Bounds on the magnetization of the Hubbard model on the chain at n = 1

Spin-½ electrons move on an infinite one-dimensional lattice. The bonds are j–(j+1). Each site has two bonds.

  H = −Σ_bonds t T_ij + Σ_sites (U/2) q_i²,

with T_ij = Σ_σ (c†_iσ c_jσ + h.c.) and q_i = n_i − 1. Here t = 1 and U = 6. There is n = 1 electron per site. Let m be twice the total Sᶻ per site, and e(m) the lowest energy per site at that m. How large can m be in a ground state, with and without a field term −b m?

Bounds are rounded outwards (lower ones down, upper ones up), the lines' intercepts down and trial values Φ up; a tiny safety margin can shift even round values. Percentages come from the printed numbers, and the percentage of saturation is rounded up.

Lower bounds come from Anderson's argument. In a symmetry-averaged state equivalent terms have equal means, so one cell of H − 2bSᶻ has the same mean as any cluster operator h with the same total coefficient for each type of term. That mean is at least the lowest level of h over all particle numbers. The coefficients are optimized on the sites 0 1 2 3, and then on 0 1 2 3 4 5 6, there with T_ij and S_i·S_j allowed on further pairs (S_i the spin at i), in 3 s a point. Upper bounds are from matrix-product states of bond dimension up to 56. The gap between the two is given relative to the energy 0.4200 that the lowest trial state gains over uncorrelated sites, filled at random so as to minimize just the on-site terms. These have energy 0.

At m = 1/5, with sites numbered from 1 as listed, the coefficients on four sites, at b = 0.32, round to
  h = −0.52(T_12 + T_34)/2 − 0.48 T_23 + 0.13(q_1² + q_4²)/2 + 2.87(q_2² + q_3²)/2 − 0.17(Sᶻ_1 + Sᶻ_4)/2 − 0.47(Sᶻ_2 + Sᶻ_3)/2.
With 0, 1, 2, … electrons the lowest levels are about 3.00, 0.93, −0.26, −0.45, −0.508, −0.45, −0.26, 0.93, 3.00. The proved minimum gives e ≥ −0.5082 + 0.32 × 0.2 = −0.4442.

At m = 2/3, the coefficients on four sites, at b = 0.646, round to
  h = −0.5(T_12 + T_34)/2 − 0.5 T_23 + 0.113(q_1² + q_4²)/2 + 2.887(q_2² + q_3²)/2 − 0.323(Sᶻ_1 + Sᶻ_4)/2 − 0.969(Sᶻ_2 + Sᶻ_3)/2.
The levels are about 3.00, 0.78, −0.46, −0.57, −0.646, −0.57, −0.46, 0.78, 3.00. The proved minimum gives e ≥ −0.6461 + 0.646 × 2/3 ≥ −0.2155. Keeping more decimals of the minimum gives −0.2154.

The table's other lower bounds, including all those on 7 sites, come from separate certificates that are not shown. Unless stated otherwise, what follows uses the better lower bound in each row. Full polarization is m = 1. Each certificate holds at every m, as a line of slope b below e(m).
m | lower bound, 4 sites | lower bound, 7 sites | upper bound | gap | the better bound's line
0 | −0.4916 | −0.4308 | −0.4200 | 2.6% | −0.4308
1/5 | −0.4442 | −0.4064 | −0.3953 | 2.6% | −0.4612 + 0.274m
1/3 | −0.3962 | −0.3632 | −0.3548 | 2.0% | −0.4856 + 0.367m
1/2 | −0.3229 | −0.2900 | −0.2837 | 1.5% | −0.546 + 0.512m
3/5 | −0.2585 | −0.2372 | −0.2329 | 1.0% | −0.5624 + 0.542m
2/3 | −0.2154 | −0.2005 | −0.1967 | 0.90% | −0.5719 + 0.557m
The fully polarized state is a single product state, with e(1) = 0 exactly.

Without a field, no line may lie above a trial energy at the ground state's m. Here the state with m = 0 reaches −0.4200, so m ≤ (−0.4200 + 0.4612)/0.274 ≤ 0.16. That is 16% of saturation at most. The lattice is bipartite with equal sublattices and half filled, so by Lieb's theorem finite periodic samples of even length have singlet ground states. By convexity and spin reversal e(0) is the minimum, so full polarization costs at least 0.0000 + 0.4200 = 0.42 and at most 0.0000 + 0.4308 = 0.4308 per site. To beat the state with m = 2/3, saturation needs b ≥ (0.0000 + 0.1967)/(1/3) ≥ 0.590.

In a field, m minimizes e − bm. A line a + sm and a trial value Φ of e − bm then require a + (s − b)m ≤ Φ.
  At b = 0.12 the state with m = 0 reaches −0.4200, so m ≤ (−0.4200 + 0.4856)/(0.367 − 0.12) ≤ 0.27.
  At b = 0.22 the state with m = 1/5 reaches −0.4393, so m ≥ (−0.4393 + 0.4308)/(0 − 0.22) ≥ 0.03 and m ≤ (−0.4393 + 0.4856)/(0.367 − 0.22) ≤ 0.32.
  At b = 0.34 the state with m = 1/3 reaches −0.4681, so m ≥ (−0.4681 + 0.4308)/(0 − 0.34) ≥ 0.10 and m ≤ (−0.4681 + 0.5460)/(0.512 − 0.34) ≤ 0.46.
  At b = 0.44 the state with m = 1/2 reaches −0.5037, so m ≥ (−0.5037 + 0.4612)/(0.274 − 0.44) ≥ 0.25 and m ≤ (−0.5037 + 0.5624)/(0.542 − 0.44) ≤ 0.58.

Convexity also brackets the field that holds a given m between chords:
  m = 1/5: b ≥ (−0.4064 + 0.4200)/0.2 ≥ 0.06 and b ≤ (−0.3548 + 0.4064)/(2/15) ≤ 0.39
  m = 1/3: b ≥ (−0.3632 + 0.3953)/(2/15) ≥ 0.24 and b ≤ (−0.2837 + 0.3632)/(1/6) ≤ 0.48
  m = 1/2: b ≥ (−0.2900 + 0.3548)/(1/6) ≥ 0.38 and b ≤ (−0.1967 + 0.2900)/(1/6) ≤ 0.56
  m = 3/5: b ≥ (−0.2372 + 0.2837)/0.1 ≥ 0.46 and b ≤ (0.0000 + 0.2372)/0.4 ≤ 0.60
  m = 2/3: b ≥ (−0.2005 + 0.2837)/(1/6) ≥ 0.49 and b ≤ (0.0000 + 0.2005)/(1/3) ≤ 0.61